Weighted clusters for the spin-1/2 Heisenberg model on the maple-leaf lattice, J = (0.2, 1, 1)

Spins 1/2 sit on the infinite maple-leaf lattice (3⁴.6). Its 2D cell has six sites (A1 to A6), and A4(0,−1) is A4 shifted by (0,−1) cells. Each cell's 15 bonds form three symmetry classes:
class 1, J₁ = 0.2: A1–A2, A1–A5, A2–A5, A3–A4, A3–A6, A4–A6 (making triangles)
class 2, J₂ = 1: A1–A4(0,−1), A2–A6, A3–A5(−1,0) (making dimers)
class 3, J₃ = 1: A1–A3(1,0), A1–A6(0,−1), A2–A3, A2–A4(0,−1), A4–A5(−1,0), A5–A6 (making hexagons)
H = Σ J Sᵢ·Sⱼ counts each bond once, with ħ = 1. Bound the ground-state energy per site, e.

Bounds are rounded outwards (lower ones down, upper ones up). Unless stated otherwise, gaps and percentages come from the printed numbers.

Let c₁, c₂, c₃ be the means of ⟨S·S⟩ over each class. Then e = 0.2 c₁ + 0.5 c₂ + c₃. Adding angular momenta shows 2c₃ ≥ −1 on a two-arm star (A1, A3(1,0), A6(0,−1)), c₂ + 2c₃ ≥ −5/4 on a three-arm star (A1, A3(1,0), A4(0,−1), A6(0,−1)) and c₁ + c₂ + c₃ ≥ −3/4 on a triangle (A1, A5, A3(1,0)). Multiplying by 0.1, 0.3 and 0.2 and summing gives e ≥ −0.6250.

Any state bounds e from above. These repeat a unit along the given cell vectors, perhaps with commuting or disjoint gates on top, so that interval arithmetic can evaluate them on the infinite lattice.
optimized unit | repeated by | e ≤
six unentangled spins | (1,0) (0,1) | −0.325 + 10⁻⁶
six spins with 15 commuting gates exp(−iθSᶻSᶻ), one a bond, in local axes | (1,0) (0,1) | −0.4818
one 14-site and one 10-site cluster | (2,0) (1,2) | −0.4645
one 14-site and one 10-site cluster joined by six 4-site gates | (2,0) (1,2) | −0.5031

For Anderson's cluster bound, spread one cell's total couplings, 1.2 for c₁, 3 for c₂ and 6 for c₃, over the matching terms in a cluster, to make an operator W. Averaged over its symmetry copies, ⟨W⟩ = 6e in the ground state, so e ≥ λ/6 for its lowest eigenvalue λ. The weights can be tuned, and other terms added with weights that cancel over equivalent places, since neither changes that average. These are six of 48 clusters tried with tuned weights, each the best trade-off of bound and simplicity in its size range, except III, picked as a weaker contrast:
I, A1 with three of its five neighbours and one further site: A1, A3(1,0), A5, A2, A2(1,0)
II, a class-3 bond with six of its seven neighbours: A1, A3(1,0), A5, A4(1,0), A6(1,0), A2(1,0), A6(0,−1), A4(0,−1)
III, a class-2 bond with its six neighbours and two further sites: A1, A4(0,−1), A2, A6(0,−1), A5, A3(0,−1), A3(1,0), A5(−1,−1), A6, A2(0,−1)
IV, a triangle with its seven neighbours and one further site: A1, A5, A3(1,0), A4(1,0), A2, A6(1,0), A2(1,0), A4(0,−1), A6(0,−1), A6, A4(1,−1)
V, a class-3 hexagon with seven of its twelve neighbours: A1, A3(1,0), A2(1,0), A4(1,−1), A5(0,−1), A6(0,−1), A5, A6(1,0), A4(1,0), A4(0,−1), A2, A3(1,−1), A2(0,−1)
VI, a class-3 hexagon with eight of its twelve neighbours: A1, A3(1,0), A2(1,0), A4(1,−1), A5(0,−1), A6(0,−1), A5, A6(1,0), A4(1,0), A4(0,−1), A2, A2(0,−1), A3(0,−1), A3(1,−1)

The table has certified lower bounds on e, with the number of free weights in brackets. The gap is from a row's best bound to the best trial state's energy, relative to that energy's magnitude, 0.5031.
cluster | sites | bonds by class | equal weights | tuned weights | added pair terms | added four-site terms | gap | seconds
I | 5 | 3+1+2 | −0.6665 | −0.5720 (3) | none free | none free | 14% | <0.1
II | 8 | 5+3+4 | −0.6456 | −0.5563 (9) | −0.5510 (14) | −0.5492 (32) | 9.2% | 0.4
III | 10 | 6+5+6 | −0.6297 | −0.5666 (6) | −0.5592 (10) | −0.5561 (40) | 11% | 1
IV | 11 | 7+4+7 | −0.5840 | −0.5390 (15) | −0.5328 (36) | not run | 5.9% | 2
V | 13 | 9+5+8 | −0.6173 | −0.5384 (19) | −0.5319 (58) | not run | 5.7% | 16
VI | 14 | 11+5+9 | −0.6190 | −0.5360 (22) | −0.5300 (70) | not run | 5.3% | 30
On VI, tuned weights close 72% of the gap from −0.6190 and added pair terms 5.2%. The 8 sites of II beat the 10 of III by 0.0069.

Number the sites of IV from 1 to 11. Each row's terms share its weight evenly.
for | terms | equal weight | mean in a ground state of that W | tuned weight
c₁ | 1–2 | 6/35 | 0.090 | 0.29
c₁ | 1–5 | 6/35 | 0.112 | −0.08
c₁ | 2–5 | 6/35 | 0.132 | 0.17
c₁ | 3–4 | 6/35 | 0.068 | 0.04
c₁ | 3–6 | 6/35 | −0.046 | 0.18
c₁ | 4–6 | 6/35 | −0.475 | 0.1
c₁ | 8–9 | 6/35 | 0.116 | 0.5
c₂ | 1–8 | 0.75 | −0.184 | 0.88
c₂ | 2–3 | 0.75 | −0.227 | 1.47
c₂ | 5–10 | 0.75 | −0.318 | 0.08
c₂ | 6–7 | 0.75 | −0.271 | 0.57
c₃ | 1–3 | 6/7 | −0.385 | 1.94
c₃ | 1–9 | 6/7 | −0.537 | 0.9
c₃ | 2–4 | 6/7 | −0.420 | 0.44
c₃ | 2–10 | 6/7 | −0.456 | 0.48
c₃ | 3–7 | 6/7 | −0.217 | 1.66
c₃ | 5–8 | 6/7 | −0.616 | 0.01
c₃ | 7–11 | 6/7 | −0.582 | 0.57
Equal weights let c₃ be −0.616 on 5–8 but −0.217 on the equivalent 3–7. Tuning gives these two terms the weights 0.010 and 1.7, and both means become −0.393 in a mixture of the tuned W's lowest states. For total Sᶻ = 1/2, 3/2, 5/2, 7/2, 9/2, W's lowest levels are −3.2337, −3.2337, −3.2200, −2.3044, −1.1618, and no other sector goes below the least of them. With these rounded weights, interval Cholesky factorization proves W ≥ −3.2338, so e ≥ −0.5390.

That optimum still tells apart operators that the lattice makes equivalent. Added terms equalize the sets (a) and (b) in turn, each the best of up to four tried, using eight of the 21 further free weights.
set | added terms | mean just before its turn | weight
(a) | S·S on 2–7 | 0.179 | −0.069
(a) | S·S on 3–8 | 0.169 | −0.309
(a) | S·S on 3–10 | 0.171 | −0.047
(a) | S·S on 6–11 | 0.248 | 0.425
(a) | S·S on 8–10 | 0.191 | 0
(b) | S·S on 1–7 | 0.183 | −0.08
(b) | S·S on 3–9 | 0.178 | −0.424
(b) | S·S on 3–11 | 0.190 | 0.162
(b) | S·S on 4–10 | 0.232 | 0.34
(b) | S·S on 9–11 | 0.195 | 0.002
The 18 earlier weights are now 0.457, 0, 0, 0.042, 0.304, 0, 0.397, 0.483, 1.582, 0, 0.935, 1.48, 0.483, 0.601, 0.581, 1.936, 0, 0.919. With this rounding, W ≥ −3.1986, so e ≥ −0.5331, a gain of 0.0059. With unrounded weights, the two steps bring 65% and 35% of the gain. The table's −0.5328 comes from a separate certificate, with all 36 free weights tuned to seven decimals.

The best lower bound is the table's entry for VI with added pair terms, whose certificate isn't printed. So −0.5300 ≤ e ≤ −0.5031, which is 0.1781 to 0.2050 below the unentangled state's −0.325. Diagonalizing 18 sites with periods (1,2) (1,−1) gives an uncertified −0.5241.
uncertified mean | optimum of cluster VI | best trial state | difference × coefficient in e
c₁ | 0.1720 | 0.1625 | −0.0019
c₂ | −0.3686 | −0.3437 | 0.0125
c₃ | −0.3800 | −0.3638 | 0.0162
The last column adds up to 0.0268, which differs from cluster VI's gap of 0.0269 owing to rounding.

Retuning cluster V, without added terms, at other values of J₁ gives these bounds, beside its uncertified means:
J₁ | e ≥ | c₁ | c₂ | c₃
−0.4 | −0.6635 | 0.22 | −0.41 | −0.37
−0.2 | −0.6197 | 0.22 | −0.41 | −0.37
0 | −0.5776 | 0.20 | −0.41 | −0.37
0.4 | −0.5057 | 0.10 | −0.30 | −0.39
0.6 | −0.5118 | −0.11 | −0.07 | −0.41
1 | −0.5832 | −0.20 | −0.03 | −0.36
Used as a trial state at another J₁, the original ground state has energy e + (c₁)(J₁ − 0.2), which can't be below that row's bound. Since e ≤ −0.5031, J₁ = 0.4 gives c₁ ≥ (−0.5057 + 0.5031)/0.2 ≥ −0.013.